The order of the low levels of BH₃⁶⁺ (line, R = 2 bohr)

Two electrons move in the continuum around fixed nuclei: B, H(1), H(2) and H(3) lie on a line in that order, with spacing R, where R = 2. In atomic units Ĥ = h₁ + h₂ + 1/r₁₂, with h = −∇²/2 − 5/r_B − 1/r_H(1) − 1/r_H(2) − 1/r_H(3). Energies omit the nuclear repulsion, 2·1/2 + 5/2 + 1/4 + 5/4 + 5/6 ≈ 5.833. The point group is C∞v, of whose rotations about the z axis only multiples of 45° are used to sort the states. Levels are numbered 1¹Σ⁺, 2¹Σ⁺, … in each sector. How much of their order can be proved?

Bounds are rounded outwards (lower ones down, upper ones up). Gaps come from the printed numbers.

The states of h below −1.33 are counted by the eigenvalues above 1 of its Birman–Schwinger kernel. Expanding that in 2024 Sturmians, with a bound on the rest, shows that eigenvalue number 32 is at most 0.995, so there are only 31: 11×σ + 6×π + 3×δ + φ. Gaussian orbitals |i⟩ approximate those, and 3×π + 6×σ + δ more allow for correlation. Bounds on their residuals prove h ≥ Σ eᵢ|i⟩⟨i| − 1.33(1 − P), where P projects on all 45. These are the main ones used below, with their radius about the centre of charge, their mean inverse distance from each kind of centre (which shows where they sit) and their e:

orbital | √⟨r²⟩ | ⟨1/r_B⟩ | ⟨1/r_H(1)⟩ | ⟨1/r_H(2)⟩ | ⟨1/r_H(3)⟩ | e
1σ | 1.54 | 5.01 | 0.50 | 0.25 | 0.17 | −13.449
2σ | 1.22 | 1.14 | 0.83 | 0.32 | 0.19 | −4.353
1π | 1.79 | 1.26 | 0.49 | 0.25 | 0.17 | −4.021
3σ | 2.30 | 1.28 | 0.38 | 0.22 | 0.15 | −3.878
4σ | 1.6 | 0.62 | 1.17 | 0.58 | 0.27 | −3.138
5σ | 2.8 | 0.35 | 0.61 | 1.04 | 0.51 | −2.540
2π | 1.9 | 0.57 | 0.62 | 0.35 | 0.21 | −2.456

Without repulsion a configuration has its bare energy, the sum of its e. A state with an electron outside P is only known to lie above −13.449 − 1.33 = −14.779, a ceiling on every bound from these orbitals. Bazley's projection restores part of the repulsion: by Cauchy–Schwarz, 1/r₁₂ is at least the operator that is (Q r₁₂ Q)⁻¹ on a set Q of configurations and 0 elsewhere, so that replacement lowers every level. Here Q holds all 2025 products, and the true Ĥ in the same space gives upper bounds (41 s). Each gap is relative to the level's distance below the one-electron ion at −13.417.

level | leading configuration (uncertified) | its bare energy | lower | upper | gap
1¹Σ⁺ | (1σ)² 98% | −13.449 − 13.449 = −26.898 | −24.116 | −23.857 | 2.5%
1³Σ⁺ | 1σ 2σ 93% | −13.449 − 4.353 = −17.802 | −16.926 | −16.885 | 1.2%
2¹Σ⁺ | 1σ 2σ 88% | −13.449 − 4.353 = −17.802 | −16.854 | −16.798 | 1.7%
1³Π | 1σ 1π 96% | −13.449 − 4.021 = −17.470 | −16.420 | −16.376 | 1.5%
2³Σ⁺ | 1σ 3σ 94% | −13.449 − 3.878 = −17.327 | −16.356 | −16.312 | 1.5%
1¹Π | 1σ 1π 93% | −13.449 − 4.021 = −17.470 | −16.336 | −16.277 | 2.1%
3¹Σ⁺ | 1σ 3σ 91% | −13.449 − 3.878 = −17.327 | −16.242 | −16.175 | 2.4%
3³Σ⁺ | 1σ 4σ 78% | −13.449 − 3.138 = −16.587 | −16.057 | −16.014 | 1.7%
4¹Σ⁺ | 1σ 4σ 69% | −13.449 − 3.138 = −16.587 | −16.024 | −15.975 | 1.9%
4³Σ⁺ | 1σ 5σ 80% | −13.449 − 2.540 = −15.989 | −15.629 | −15.580 | 2.3%
5¹Σ⁺ | 1σ 5σ 73% | −13.449 − 2.540 = −15.989 | −15.606 | −15.550 | 2.6%
2³Π | 1σ 2π 90% | −13.449 − 2.456 = −15.905 | −15.400 | −15.357 | 2.2%
2¹Π | 1σ 2π 87% | −13.449 − 2.456 = −15.905 | −15.388 | −15.342 | 2.4%

The same calculation puts every other level at −15.230 or above, so exactly 5·1 + 2·2 + 4·3 + 2·6 = 33 states lie lower, counting each level's spin and spatial degeneracy. The proved order is 1¹Σ⁺ < 1³Σ⁺ < 2¹Σ⁺ < 1³Π < {2³Σ⁺, 1¹Π} < 3¹Σ⁺ < {3³Σ⁺, 4¹Σ⁺} < {4³Σ⁺, 5¹Σ⁺} < {2³Π, 2¹Π}, with overlapping enclosures in braces.

Separate Temple–Lehmann bounds with correlated Gaussians, listed only where they beat Bazley's and at least halve the gap, narrow 1¹Σ⁺ to [−23.86550206, −23.86549512], 1³Σ⁺ to [−16.886759, −16.886091], 2¹Σ⁺ to [−16.8055, −16.8001], 1³Π to [−16.37926, −16.37769] and 3¹Σ⁺ to [−16.1887, −16.1791].

Where one configuration makes up at least half of both a triplet and a singlet of the same symmetry, the best of these enclosures test Hund's rule. The means are those of the pure configuration in each spin:

configuration | levels | ⟨r₁₂⟩ | ⟨1/r₁₂⟩ | singlet − triplet | lower level
1σ 2σ | 1³Σ⁺, 2¹Σ⁺ | 1.26, 1.22 | 0.972, 1.13 | [0.080591, 0.086659] | triplet
1σ 1π | 1³Π, 1¹Π | 1.07, 1.01 | 1.14, 1.31 | [0.04169, 0.10226] | triplet
1σ 3σ | 2³Σ⁺, 3¹Σ⁺ | 1.16, 1.12 | 1.04, 1.24 | [0.1233, 0.1769] | triplet
1σ 4σ | 3³Σ⁺, 4¹Σ⁺ | 2.33, 2.32 | 0.565, 0.619 | [−0.010, 0.082] | undecided
1σ 5σ | 4³Σ⁺, 5¹Σ⁺ | 3.81, 3.81 | 0.343, 0.355 | [−0.026, 0.079] | undecided
1σ 2π | 2³Π, 2¹Π | 2.21, 2.20 | 0.554, 0.574 | [−0.031, 0.058] | undecided